Entropy of a four-state model with exclusions on the square lattice

Each site of the infinite square lattice is in one of the states a, b, c, d. Nearest neighbours may not form the pairs ad, bc, cc or dd, in either order. All allowed configurations have weight 1. Bound κ = lim Z^(1/N), where Z sums these weights on a rectangle of N sites with free boundaries. The entropy per site is ln κ.

Bounds are rounded outwards (lower ones down, upper ones up), and the gaps between them come from the printed numbers.

Let λₙ and μₙ be the growth factors of Z per row on an open strip and on a cylinder, with rows of n sites. Building Z column by column instead uses a matrix S that is symmetric, because the weights are mirror symmetric. Rayleigh's principle for S, with half of a strip as trial vector, gives κ^(n−m) ≥ λₙ/λₘ for odd m < n, and tr Sⁿ gives κⁿ ≤ μₙ for even n (Calkin–Wilf).

Each growth factor is the top eigenvalue of a transfer matrix T. Rows equivalent under spatial symmetry or exchanging a with b and c with d form one class. Entry (i, j) sums the weights of all rows of class j that can follow one of class i. Rows that are forbidden, or that nothing can follow, are left out.

Strip of 1, on a, c: T = [2 1; 1 1], so λ₁ = (3 + √5)/2 ≈ 2.6180.
Strip of 2, on aa, ab, ac, cd: T = [2 2 2 0; 2 2 2 1; 1 1 2 1; 0 1 2 1] has the characteristic factor x² − 6x + 2, so λ₂ = 3 + √7 ≈ 5.6458. Closing it changes nothing, so μ₂ = λ₂.
Strip of 3, on aaa, aab, aac, aba, abd, aca, acd, cac, cdc: T = [2 4 2 2 2 1 0 1 0; 2 4 2 2 2 1 1 0 0; 1 2 2 1 1 1 1 0 0; 2 4 2 2 2 1 2 1 1; 1 2 1 1 2 1 2 1 1; 1 2 2 1 2 1 2 1 1; 0 1 1 1 2 1 2 1 1; 1 0 0 1 2 1 2 1 1; 0 0 0 1 2 1 2 1 1] maps (38, 38, 23, 43, 28, 30, 22, 20, 17) to (466, 468, 283, 527, 347, 370, 271, 248, 210), so 527/43 ≤ λ₃ ≤ 248/20. Numerically, λ₃ ≈ 12.315.
Cylinder of 3, on aaa, aab, aac: T = [2 6 3; 2 6 3; 1 3 3] has the characteristic factor x² − 11x + 12, so μ₃ = (11 + √73)/2 ≈ 9.7720.
Cylinder of 4, on aaaa, aaab, aaac, aabb, abab, abac, abdc, acac, acdc, cdcd: T = [2 8 4 4 2 4 0 2 0 0; 2 8 4 4 2 4 2 1 1 0; 1 4 4 2 1 3 2 1 1 0; 2 8 4 4 2 4 2 0 0 0; 2 8 4 4 2 4 4 2 4 1; 1 4 3 2 1 4 4 2 4 1; 0 2 2 1 1 4 4 2 4 1; 1 2 2 0 1 4 4 2 4 1; 0 1 1 0 1 4 4 2 4 1; 0 0 0 0 1 4 4 2 4 1] maps (42, 44, 28, 42, 51, 35, 27, 27, 22, 19) to (1012, 1061, 673, 1012, 1227, 846, 646, 646, 532, 460), so 646/27 ≤ μ₄ ≤ 460/19. Numerically, μ₄ ≈ 24.086.

Each eigenvalue lies between a Rayleigh quotient and the largest ratio (Tv)ᵢ/vᵢ of a positive vector (Collatz–Wielandt), and what follows uses those enclosures unrounded, or the exact values. The table takes the best m, and gives the least gap so far in ln κ over the entropy, Δ ≈ 0.784 per site. The time at n = 5 includes finding μ₅.
n | m | κ ≥ | κ ≤ | gap/Δ | time
2 | 1 | 2.1564 | 2.3761 | 12% | <0.01 s
3 | 1 | 2.1688 | – | 12% | <0.01 s
4 | 3 | 2.1854 | 2.2154 | 1.7% | <0.01 s
5 | 3 | 2.1862 | – | 1.7% | 0.01 s
6 | 5 | 2.1876 | 2.1960 | 0.49% | 0.04 s
7 | 5 | 2.1877 | – | 0.48% | 0.04 s
8 | 7 | 2.1879 | 2.1910 | 0.18% | 1 s
9 | 7 | 2.1879 | – | 0.18% | 1 s

Parity matters here: μ₃^(1/3) = 2.138 is below κ.

Altogether 2.1879 ≤ κ ≤ 2.1910, so 0.7829 ≤ ln κ ≤ 0.7844. With activities exp(∓0.1) for state a, μ₈ gives κ ≤ 2.1068 and κ ≤ 2.2902. By convexity, with κ ≥ 2.1879, its share ρ of the sites obeys 0.377 ≤ ρ ≤ 0.457.